Which parts of the repulsion open the window: TiN⁻ with its Ti–N bond stretched to 2.70 Å (singlet), in def2-SVP

TiN⁻, with its Ti–N bond stretched from 1.62 to 2.70 Å. Its nuclei are fixed at these points, in Å:
Ti 0 0 −0.652
N 0 0 2.048
We keep 10 electrons in 35 localized RHF/def2-SVP orbitals, and freeze 20 core electrons. Filled in Hartree–Fock: 1 = s(Ti), 2 = σ(Ti–N), 3 = πy(Ti–N), 4 = πx(Ti–N), 5 = s(N). Empty: 6 = dxy(Ti), 7 = dx²−y²(Ti), 8 = σ*(Ti–N), 9 = πy*(Ti–N), 10 = πx*(Ti–N). Outer (empty, and beyond the valence shells): 11–26 = s, px, py, pz, dxy, dyz, dz², dxz, dx²−y², f−3, f−2, f−1, f+0, f+1, f+2, f+3 on Ti; 27–35 = s, px, py, pz, dxy, dyz, dz², dxz, dx²−y² on N.

H is the Hamiltonian in these orbitals, defined by its integrals rounded to doubles, and E₀ is its lowest singlet energy, in this finite basis and not the continuum. Energies are in millihartree, measured from the Hartree–Fock energy, rounded to −902.14799 hartree. Hartree–Fock means the solution that our iterations reach, which need not be the lowest. Bounds are proved, rounding errors included, and other numbers are only computed. The bounds are rounded outwards, and the windows between them come from the printed numbers. A solve can stop short of its optimum, usually by under 0.1 millihartree, so two solves of the same program can differ slightly.

A lower bound L comes from a semidefinite program that writes H − L as a sum of squares, plus terms that vanish at this electron number and spin. The P, Q and G conditions supply the squares O†O in which O is a sum of terms a_p a_q (P), of terms a†_p a†_q (Q), or of terms a†_p a_q and a constant (G). The T2′ condition supplies (C + u)†(C + u) + (C + v)(C + v)†, whose three-body parts cancel. Here C is a sum of cubic terms a†_p a_q a_r, and u and v are sums of single annihilators. We use the doublet part of T2′, in which C has spin ½ and is a sum of terms E_pq a_r, where E_pq = a†_p↑ a_q↑ + a†_p↓ a_q↓. The dual program minimizes the energy over one- and two-electron density matrices that give the vanishing terms a zero mean and no allowed square a negative one. No real state need have these relaxed density matrices. A square's mean is a quadratic form in its coefficients, so each condition says that this form's matrix has no negative eigenvalue. To write it, we normal-order the terms with respect to Hartree–Fock, and count distinct products of spin-orbital operators as orthonormal.

In the tables of lower bounds, each row adds its own conditions to P, Q and G. Some rows restrict the index triples pqr of C, but not u and v. Occupied means filled in Hartree–Fock, and outer orbitals are the empty ones beyond the valence shells. Before the bound comes the lowest eigenvalue of the added matrix at the relaxed density matrices of P, Q and G, in thousandths. A negative eigenvalue is a violation, and any above −0.05 is shown as 0. Upper bounds come from selected-CI trial states of up to about a million determinants. For each state we try two or more choices of orbitals and starting point, suggested by a rough solve with T2′ in full, and keep the most promising. The number in brackets after each upper bound is the state's second-order perturbation correction, which estimates how far the bound is from the truth, unless the search has missed a lower state. Where a second-order correction has too many terms to sum, we estimate it from a random sample of them.

Write H as its Hartree–Fock energy plus F + V, where F is the Fock operator and V the repulsion, both normal-ordered with respect to Hartree–Fock. Without V the lower bound would be exact: the orbital energies have a gap of 227, and for any chemical potential μ in that gap, F − μ(N̂ − N) is a sum of squares, where N̂ counts the electrons and N is their number. To see what makes it inexact we now alter H, and let E₀ be the lowest singlet energy of each altered Hamiltonian.

First we replace V by λV, to see how fast each window opens. Second order (MP2) gives E₀ ≈ −856.9 λ². From the second table on, the exponent is the power of λ that the window follows since the table before, wherever both windows exceed 0.02.

At λ = 0.3, second order gives −77.1, and E₀ ≤ −60.176 (−0.01).
conditions | T2′ triples | lowest eigenvalue | E₀ ≥ | window
P, Q and G alone | 0 | – | −65.300 | 5.124
T2′ with at least one index occupied | 15875 | −4.1 | −60.561 | 0.385
T2′ in full | 42875 | −4.5 | −60.298 | 0.122

At λ = 0.6, second order gives −308.5, and E₀ ≤ −217.367 (−0.31).
conditions | T2′ triples | lowest eigenvalue | E₀ ≥ | window | exponent
P, Q and G alone | 0 | – | −246.477 | 29.110 | 2.5
T2′ with at least one index occupied | 15875 | −23.6 | −222.937 | 5.570 | 3.9
T2′ in full | 42875 | −26.0 | −219.535 | 2.168 | 4.2

At λ = 0.8, second order gives −548.4, and E₀ ≤ −380.456 (−1.5).
conditions | T2′ triples | lowest eigenvalue | E₀ ≥ | window | exponent
P, Q and G alone | 0 | – | −441.212 | 60.756 | 2.6
T2′ with at least one index occupied | 15875 | −48.8 | −398.616 | 18.160 | 4.1
T2′ in full | 42875 | −54.4 | −388.779 | 8.323 | 4.7

At λ = 1, second order gives −856.9, and E₀ ≤ −620.446 (−3.3).
conditions | T2′ triples | lowest eigenvalue | E₀ ≥ | window | exponent
P, Q and G alone | 0 | – | −726.213 | 105.767 | 2.5
T2′ with at least one index occupied | 15875 | −77.4 | −667.799 | 47.353 | 4.3
T2′ in full | 42875 | −98.0 | −644.129 | 23.683 | 4.7

At λ = 1.2, second order gives −1233.9, and E₀ ≤ −939.088 (−6.1).
conditions | T2′ triples | lowest eigenvalue | E₀ ≥ | window | exponent
P, Q and G alone | 0 | – | −1093.521 | 154.433 | 2.1
T2′ with at least one index occupied | 15875 | −91.9 | −1026.343 | 87.255 | 3.4
T2′ in full | 42875 | −121.8 | −987.020 | 47.932 | 3.9

Now we go back to the true F and V, but keep only some classes of V's terms. The class (pq|rs) holds the terms that move one electron from q to p and another from s to r, and their adjoints, where f is a filled orbital and e an empty one.
- (fe|fe): double excitations.
- (fe|ef): exchange between a hole and a particle.
- (ff|ee): attraction between a hole and a particle.
- (ff|ff): scattering of two holes.
- (ee|ee): scattering of two particles.
- (ff|fe): a hole making a particle–hole pair.
- (ee|fe): a particle making a particle–hole pair.
We start from all of them. Each round tries removing each class but the double excitations, and keeps the removal that leaves the narrowest T2′ window. We never keep the attraction without both kinds of scattering, which balance it. Before each result we give the first-order change in energy, from the previous trial state. The count of electrons is for the new trial state.

Round 1.
removed | first-order change | electrons in empty orbitals | E₀ ≤ | with P, Q and G, ≥ | window | lowest T2′ eigenvalue | with T2′, ≥ | window
(fe|ef) | −440.6 | 4.189 | −2150.51 (−4.5) | −2542.81 | 392.30 | −198.8 | −2204.07 | 53.56
(ff|ee) | 2824.8 | 0.139 | −228.40 (−0.10) | −241.68 | 13.28 | −2.2 | −231.78 | 3.38
(ff|ff) and (ff|ee) | 1814.2 | 0.190 | −261.51 (−0.19) | −282.06 | 20.55 | −4.4 | −264.74 | 3.23
(ee|ee) and (ff|ee) | 1679.0 | 0.215 | −277.88 (−0.25) | −305.91 | 28.03 | −5.8 | −281.80 | 3.92
(ff|fe) | 250.9 | 3.572 | −745.84 (−3.6) | −1061.82 | 315.98 | −256.6 | −847.08 | 101.24
(ee|fe) | 706.8 | 4.676 | −711.62 (−2.1) | −996.02 | 284.40 | −233.3 | −787.49 | 75.87
We remove (ff|ff) and (ff|ee).

Round 2.
removed | first-order change | electrons in empty orbitals | E₀ ≤ | with P, Q and G, ≥ | window | lowest T2′ eigenvalue | with T2′, ≥ | window
(fe|ef) | −126.0 | 0.806 | −562.48 (−0.50) | −659.53 | 97.05 | −45.6 | −586.92 | 24.44
(ee|ee) | −54.0 | 7.329 | −2252.50 (−0.03) | −2294.71 | 42.21 | −38.8 | −2254.16 | 1.66
(ff|fe) | 8.0 | 0.184 | −262.22 (−0.21) | −284.19 | 21.97 | −6.8 | −265.20 | 2.98
(ee|fe) | 39.8 | 0.161 | −247.88 (−0.17) | −268.27 | 20.39 | −6.2 | −250.41 | 2.53
We remove (ee|ee).

Round 3.
removed | first-order change | electrons in empty orbitals | E₀ ≤ | with P, Q and G, ≥ | window | lowest T2′ eigenvalue | with T2′, ≥ | window
(fe|ef) | −1685.1 | 7.555 | −4042.13 (−0.01) | −4116.21 | 74.08 | −42.8 | −4043.68 | 1.55
(ff|fe) | 1333.8 | 7.407 | −1221.66 (−0.01) | −1271.59 | 49.93 | −41.5 | −1227.12 | 5.46
(ee|fe) | 7656.0 | 0.296 | −314.07 (−0.65) | −370.78 | 56.71 | −33.2 | −318.10 | 4.03
We remove (fe|ef).

Last, we sort V's terms by how local they are. Put each empty orbital with the filled orbital that it has the largest exchange integral with. That gives the domains {1, 6, 7, 11–15, 19, 20, 26}, {2, 8, 17, 23, 30, 33}, {3, 9, 16, 21, 22, 25, 29}, {4, 10, 18, 24, 28} and {5, 27, 31, 32, 34, 35}, each with one pair of electrons. We keep all of F. The only terms that the last row lacks are those that transfer two electrons between domains.
terms kept | first-order change | electrons in empty orbitals | E₀ ≤ | with P, Q and G, ≥ | window | lowest T2′ eigenvalue | with T2′, ≥ | window
all four indices in one domain | – | 2.234 | −405.19 (0.00) | −406.61 | 1.42 | −134.9 | −405.29 | 0.10
also those that leave each electron in its own domain | 243.9 | 3.044 | −508.38 (−0.10) | −539.81 | 31.43 | −69.3 | −512.15 | 3.77
also those that swap electrons between two domains | 26.8 | 2.479 | −521.48 (−0.14) | −579.16 | 57.68 | −86.4 | −533.47 | 11.99
also those that transfer one electron in all | 11.4 | 2.587 | −608.18 (−3.2) | −731.14 | 122.96 | −119.5 | −631.82 | 23.64